Bose–Hubbard model on the chain of linked squares at filling 1/2

Each site of the infinite chain of linked squares (rings ABAB, each joined to the next by a link between A sites) holds any number of bosons, n = b†b. An A site (1/2 of all) has 2 ring bonds and 1 link bond, and a B site has 2 ring bonds.
H = −Σ_ring K_ij − ½ Σ_link K_ij + Σ u_i, with K_ij = b_i†b_j + h.c. and u = 2n(n − 1), to which B sites add n.
Bound e, the lowest energy per site at mean density ⟨n⟩ = 1/2.

Bounds and percentage ranges are rounded outwards (lower ends down, upper ends up). Gaps and other percentages come from the printed numbers.

Anderson's bound writes H as a sum of overlapping cluster Hamiltonians h, each at least its lowest level. A chemical potential handles the density: replacing u by v = u + n shifts e by 0.5. Each h conserves N = Σ n, so small N can be diagonalized (levels at or near the minimum are rounded down, to certified floors). For the tail of large N, h is bounded by a sum of one-site floors, since ±K_ij ≤ n_i + n_j.
A ring bond, from A to B, has h = −K₁₂ + 0.4v₁ + ½v₂. On |0, 2⟩, |1, 1⟩, |2, 0⟩ it is [4, −√2, 0; −√2, 1.4, −√2; 0, −√2, 2.4]. For N = 0…2 the lowest levels are 0, −0.3441, 0.045. For whole n the floor is 0.8n² − 1.4n ≥ n − 1.6 on A and n² − n ≥ n − 1 on B, so h ≥ N − 2.6, which is at least 0.4 from N = 3 on.
A link bond has h = −½K₁₂ + 0.2(v₁ + v₂). On |1, 1⟩, |2, 0⟩ (symmetrized) it is [0.4, −1; −1, 1.2]. For N = 0…2 the lowest levels are 0, −0.3001, −0.277. For whole n the floor is 0.4n² − 0.7n ≥ 0.6n − 1 on each end, so h ≥ 0.6N − 2, which is at least −0.2 from N = 3 on.
So e ≥ −0.5 − 0.3441 + 1/4 × (−0.3001) ≥ −0.920.

For the star of bonds around an A site, let h be 0.99u + 0.7n at the centre, plus the mean of u + 0.9n − 2K over its 2 ring neighbours, plus 0.01u + 0.2n − 0.25K for its link neighbour. For N = 0…5 the lowest levels are 0, −0.6359, −0.6368, −0.542, −0.391, −0.191, and none is below 0.053 from there to N = 12. For whole n the floor is 1.98n² − 3.53n ≥ 0.4n − 1.95 on the centre, n² − 1.05n ≥ 0.4n − 0.45 on each of 2 tips and 0.02n² − 0.07n ≥ 0.4n − 2.76 on one tip, so h ≥ 0.4N − 5.61, which is at least −0.41 from N = 13 on. The stars add up to H with u replaced by u + 0.9n, so e ≥ −0.45 + 1/2 × (−0.6368) ≥ −0.769.

Trial states bound e from above. The best Gutzwiller product of one-site states that was found has probabilities P(0), P(1), … ≈ 0.440, 0.498, 0.060, 0.002, <0.001, … with |⟨b⟩| = 0.73 on A, and 0.648, 0.328, 0.023, 0.001, <0.001, … with |⟨b⟩| = 0.59 on B. From its unrounded amplitudes, on-site energy 0.3689 and hopping −0.9975 give e ≤ −0.628. Products of clusters of 2 sites, holding 1/2 of the ring bonds, give −0.646. Matrix-product states of bond dimension 2, 4, 8 and 12 give −0.686, −0.700, −0.701 and −0.702.

In the table, a cluster's bonds first have equal weights within a class, each with its share of its ends. Then each u, n and bond gets its own weight. The chemical potential is optimized for every entry. Sectors up to the listed N (lower for a row's smaller clusters) are certified one by one, on symmetric states, which hold the lowest level by Perron–Frobenius. A double star is a bond and every bond that touches it. 'With all neighbours' adds every adjacent site, and all bonds among them. A ball of radius 2 has the sites within two steps of one, and their bonds. An asterisk means that the tail's floor is reached, so a higher N could do better. Gaps from the reweighted bounds to −0.702 are relative to T = 1.01, the size of the hopping energy in the matrix-product state.
clusters | sites | N ≤ | states in the largest sector | e ≥ (equal) | e ≥ (reweighted) | gap | seconds
bonds | 2, 2 | 24 | 25 | −0.918 | −0.892 | 19% | 0.4
stars | 4, 3 | 12 | 252 | −0.774 | −0.769* | 6.6% | 2
4-rings + link bonds | 4, 2 | 6 | 30 | −0.782 | −0.781 | 7.8% | 0.1
double stars | 5, 6 | 9 | 495 | −0.744 | −0.735 | 3.3% | 1
bonds with all neighbours | 5, 6 | 9 | 364 | −0.739 | −0.732 | 3.0% | 1
4-rings with all neighbours | 6 | 11 | 1316 | −0.725 | −0.725 | 2.3% | 1
balls of radius 2 | 7, 6 | 12 | 6594 | −0.729 | −0.722 | 2.0% | 7

Once averaged over the lattice's symmetries, a state has the same ⟨n⟩, ⟨u⟩ and ⟨K⟩ throughout each class, and reweighting exploits that. The optimum of the equally weighted balls of radius 2 has these uncertified averages:
part | averages | its best share of the class's u or K
α: 1 A site of degree 3 | ⟨n⟩ = 0.60, ⟨u⟩ = 0.13 | 0.53
β: 2 B sites of degree 2 | ⟨n⟩ = 0.35, ⟨u⟩ = 0.39 | 0.80
γ: 1 A site of degree 3 | ⟨n⟩ = 0.58, ⟨u⟩ = 0.08 | 0.28
δ: 1 A site of degree 2 | ⟨n⟩ = 0.61, ⟨u⟩ = 0.11 | 0.16
ε: 2 B sites of degree 1 | ⟨n⟩ = 0.26, ⟨u⟩ = 0.28 | 0.17
2 ring bonds α–β | ⟨K⟩ = 0.85 | 0.51
1 link bond α–γ | ⟨K⟩ = 0.78 | 0.97
2 ring bonds β–δ | ⟨K⟩ = 0.86 | 0.27
2 ring bonds γ–ε | ⟨K⟩ = 0.76 | 0.19
ζ: 2 B sites of degree 2 | ⟨n⟩ = 0.41, ⟨u⟩ = 0.49 | 0.03
η: 2 A sites of degree 3 | ⟨n⟩ = 0.69, ⟨u⟩ = 0.25 | 0.03
κ: 2 A sites of degree 1 | ⟨n⟩ = 0.82, ⟨u⟩ = 0.34 | <0.01
4 ring bonds ζ–η | ⟨K⟩ = 0.98 | 0.03
2 link bonds η–κ | ⟨K⟩ = 1.26 | 0.03
After reweighting, ⟨u⟩ = 0.14 to 0.18 on A sites, ⟨u⟩ = 0.42 on B sites, ⟨K⟩ = 0.90 on ring bonds and ⟨K⟩ = 1.00 on link bonds. Leaving the weights of n, of u or of the bonds unoptimized gives −0.725, −0.725 or −0.728. With all weights free, also making equivalent sites agree on every P(n) up to n = 4 adds nothing visible. Thus −0.722 ≤ e ≤ −0.702, and the Gutzwiller bound is too high by 7.3% to 9.4% of T.

With the hopping scaled by s, using reweighted balls of radius 2:
s | e ≥ | Gutzwiller e ≤ | its largest |⟨b⟩|
1/4 | −0.066 | −0.011 | 0.44
1/2 | −0.243 | −0.168 | 0.66
3/4 | −0.472 | −0.386 | 0.71
5/4 | −0.982 | −0.883 | 0.74
3/2 | −1.248 | −1.144 | 0.75
2 | −1.791 | −1.680 | 0.75
As e is concave in s, the true hopping energy at s = 1 is at least (−1.791 + 0.702)/1 = −1.089 and at most (−0.702 + 0.472)/0.25 = −0.92.